Ground state of 9 particles with the Yukawa repulsion exp(−2r)/r on a prolate spheroid

9 identical classical particles lie on the spheroid ρ² + (z/2)² = 1 (ρ is the distance from the z axis). Each of the 36 pairs adds v = exp(−2r)/r, with r the straight-line distance. Enclose the lowest energy E₀ over all configurations.

Bounds are rounded outwards (lower ones down, upper ones up). Gaps come from the printed bounds, and shares of the gap are rounded so that they add up.

The tangent in r² at r = 3 gives v ≥ 0.0037181 − 0.00032132r² (rounded outwards). All points lie in a ball of squared radius 4, so Σ_pairs r² ≤ 324, and E₀ ≥ 0.029. A regular 9-gon at ρ = 1 has the distances 0.684, 1.286, 1.732, 1.97. Unrounded, they give v = 0.372, 0.0595, 0.0181, 0.00988, so E₀ ≤ 4.14.

The best of 600 numerical descents (point group Cs), with its particles grouped by place on the meridian, and with distances and energies from the unrounded positions:
particles | ρ | z | azimuths φ (°) | nearest r | Σv within
1 | 0.2 | 1.959 | 0 | 1.334 | 0
1 | 0.831 | 1.113 | 180 | 1.334 | 0
3 | 0.96 to 0.98 | 0.42 to 0.58 | 0 97 263 | 1.39 to 1.45 | 0.0856
3 | 0.89 to 0.94 | −0.93 to −0.66 | 56 180 304 | 1.42 to 1.56 | 0.0820
1 | 0.113 | −1.987 | 180 | 1.425 | 0
Pairs between rows add 0.0520 (1 with 2), 0.0542 (1 with 3), 0.0028 (1 with 4), 0.0001 (1 with 5), 0.1020 (2 with 3), 0.0209 (2 with 4), 0.0005 (2 with 5), 0.1583 (3 with 4), 0.0057 (3 with 5), 0.1093 (4 with 5). The total, verified and rounded up, gives E₀ ≤ 0.674.

Let K(x, x′) = Σ_m K_m(s, s′) cos m(φ − φ′), s being the place on the meridian. If each K_m is a positive semidefinite form in a few functions of s, then Σ_ij K, with i = j included, is a sum of squares. Subtracting it and sharing the one-body terms among the pairs gives E₀ ≥ 36 min [v − 2K(x, x′) + W(x) + W(x′)] with W = −K(x, x)/8. With functions adapted to the trial configuration above, a semidefinite program picks K at sampled positions, and the minimum is then bounded rigorously on small cells that cover all positions. Its dual, the relaxed optimum, is a pair distribution that no configuration need have. The table gives its (uncertified) particle count and mean z in zones cut midway between the rows above, omitting zones with under 0.01 and merging neighbours whose means nearly coincide. Gaps are relative to 9a|v′(a)| = 1.42, with a = 1.42 the median nearest distance.
functions for m = 0, 1, … | relaxed optimum | lower bound | gap | seconds
4 1 | 1.31 at 1.9, 1.46 at 1.1, 2.36 at 0.24, 2.5 at −0.87, 1.37 at −1.9 | 0.339 | 24% | 5.3
5 3 1 | 1.07 at 1.93, 0.95 at 0.94, 2.4 at 0.59, 3.34 at −0.63, 1.24 at −1.85 | 0.589 | 6.0% | 6.4
7 5 3 1 | 0.97 at 1.99, 0.93 at 0.99, 2.64 at 0.61, 3.49 at −0.73, 0.97 at −1.99 | 0.652 | 1.5% | 6.4
9 7 6 4 2 1 | 1 at 2, 0.04 at 1.02, 3.46 at 0.73, 3.5 at −0.73, 1 at −2 | 0.658 | 1.1% | 9.0
13 10 9 8 6 4 3 1 | 1 at 2, 3.51 at 0.73, 3.49 at −0.73, 1 at −2 | 0.661 | 0.92% | 12

Of the best kernel's gap of 0.013 (with shares from unrounded values), 58% is the trial's Σ_ij K, led by m = 0 (24%), m = 6 (15%), m = 1 (8%) and m = 5 (4%). Passing from sampled positions to whole cells loses 7%, and the rest is pairs above the minimum.

The number n of particles with |z| < 2 cos(3π/8) ≈ 0.765 is 4 in the trial and 5.68 in the best kernel's relaxed optimum. Adding up the table's zones by their means would give 7.00, but the cut runs through a zone. Once n is fixed, pairs with two, one or no particles there can have separate minima. For n = 4 a new kernel gives 6 × 0.018376 + 20 × 0.018368 + 10 × 0.018377 ≥ 0.661. One more kernel is made for n = 0 to 3 together and one for n = 5 to 9 together (29 s in all), and each n takes the best bound from any kernel, the earlier ones included. That is 0.661 for every n. No value of n is ruled out. In all, 0.661 ≤ E₀ ≤ 0.674, a gap of 0.92% against the tangent's 45%.